Resonant atoms and molecules on the pyrochlore lattice at filling 1

Each site of the infinite pyrochlore lattice (corner-sharing tetrahedra) holds any number of atoms a and molecules b, with n = n_a + 2n_b. A site has 6 neighbours.
H = −Σ_⟨ij⟩ K_ij + Σ u_i, with K_ij = a_i†a_j + ½b_i†b_j + h.c. and u = 6n(n − 1) + 6n_b − (3/2)(b†a² + h.c.).
Bound e, the lowest energy per site at mean density ⟨n⟩ = 1.

Bounds and percentage ranges are rounded outwards (lower ends down, upper ends up), and the tail's coefficients down. Gaps and other percentages come from the printed numbers.

Anderson's bound writes H as a sum of overlapping cluster Hamiltonians h, each at least its lowest level. Single bonds need no chemical potential here. Each h conserves N = Σ n, so small N can be diagonalized (levels at or near the minimum are rounded down, to certified floors). For the tail of large N, h is bounded by a sum of one-site floors, since ±K_ij ≤ n_i + n_j, and b†a² + h.c. ≤ 4n_b + ¼n_a(n_a − 1) gives u ≥ −(45/8)n + (45/8)n².
A bond has h = −K₁₂ + (1/6)(u₁ + u₂). On |b, 0⟩, |a, a⟩, |a², 0⟩ (symmetrized) it is [5/2, 0, −¼√2; 0, 0, −2; −¼√2, −2, 2]. For N = 0…2 the lowest levels are 0, −1, −1.2454. For whole n the floor is 0.9375n² − 1.9375n ≥ 0.89n − 1.905 on each end, so h ≥ 0.89N − 3.81, which is at least −1.14 from N = 3 on. So e ≥ 3 × (−1.2454) ≥ −3.737.

For the star of bonds around a site, let h be 0.57u − 1.35n at the centre, plus the mean of 0.43u − 0.21n − 3K over its 6 neighbours. For N = 0…10 the lowest levels are 0, −2.083, −2.857, −3.415, −3.819, −4.089, −4.229, −4.2323, −4.088, −3.796, −3.362, and none is below −2.792 from there to N = 14. For whole n the floor is 3.20625n² − 7.55625n ≥ n − 5.35 on the centre and 0.40312n² − 0.93813n ≥ n − 2.26378 on each of 6 tips, so h ≥ N − 18.933, which is at least −3.933 from N = 15 on. The stars add up to H with u replaced by u − 1.56n, so e ≥ 1.56 − 4.2323 ≥ −2.673.

Trial states bound e from above. The best Gutzwiller product of one-site states that was found has probabilities P(0), P(1), … ≈ 0.200, 0.612, 0.176, 0.012, <0.001, … with |⟨a⟩| = 0.89 and |⟨b⟩| = 0.03. From its unrounded amplitudes, on-site energy 2.4696 and hopping −4.7835 give e ≤ −2.313. Products of clusters of 2 sites, holding 1/6 of the bonds, give −2.328. Those of 3 sites, holding 1/3 of the bonds, give −2.347.

In the table, a cluster's bonds first have equal weights within a class, each with its share of its ends. Then each u, n and bond gets its own weight. The chemical potential is optimized for every entry. Sectors up to the listed N are certified one by one, on symmetric states, which hold the lowest level by Perron–Frobenius. A star's rim is the bonds among its tips. A 4-clique is four mutually bonded sites. Gaps from the reweighted bounds to −2.347 are relative to T = 4.79, the size of the hopping energy in the cluster product.
clusters | sites | N ≤ | states in the largest sector | e ≥ (equal) | e ≥ (reweighted) | gap | seconds
bonds | 2 | 18 | 195 | −3.737 | −3.737 | 29% | 0.2
pairs of adjacent bonds | 3 | 6 | 66 | −3.248 | −3.211 | 18% | 0.09
triangles | 3 | 6 | 27 | −3.209 | −3.209 | 18% | 0.03
4-cliques | 4 | 8 | 83 | −2.965 | −2.965 | 13% | 0.05
stars | 7 | 15 | 10553 | −2.683 | −2.673 | 6.8% | 3
stars with their rims | 7 | 15 | 45128 | −2.745 | −2.673 | 6.8% | 25

Once averaged over the lattice's symmetries, a state has the same ⟨n⟩, ⟨u⟩ and ⟨K⟩ throughout each class, and reweighting exploits that. The optimum of the equally weighted stars with their rims has these uncertified averages:
part | averages | its best share of the class's u or K
α: 1 site of degree 6 | ⟨n⟩ = 1.00, ⟨u⟩ = 2.30 | 0.56
β: 6 sites of degree 3 | ⟨n⟩ = 1.00, ⟨u⟩ = 2.15 | 0.44
6 bonds α–β | ⟨K⟩ = 1.61 | 0.99
6 bonds β–β | ⟨K⟩ = 1.68 | 0.01
After reweighting, ⟨u⟩ = 2.25 on sites and ⟨K⟩ = 1.64 on bonds. Leaving the weights of n, of u or of the bonds unoptimized gives −2.695, −2.736 or −2.743. With all weights free, also making equivalent sites agree on every P(n) up to n = 4 gives −2.672. At the reweighted optimum (−2.673) the 7-site cluster has N = 7, and P(n) ≈ 0.185, 0.638, 0.168, 0.009, <0.001, … on a site of degree 6, against 0.198, 0.616, 0.175, 0.011, <0.001, … in the cluster product. Thus −2.672 ≤ e ≤ −2.347, and the Gutzwiller bound is too high by 0.70% to 7.5% of T.

With the hopping scaled by s, using reweighted stars:
s | e ≥ | Gutzwiller e ≤
1/4 | −0.095 | 0.000
1/2 | −0.566 | −0.276
3/4 | −1.505 | −1.182
5/4 | −3.945 | −3.552
3/2 | −5.275 | −4.853
2 | −8.033 | −7.565
As e is concave in s, the true hopping energy at s = 1 is at least (−8.033 + 2.347)/1 = −5.686 and at most (−2.347 + 0.566)/0.5 = −3.562.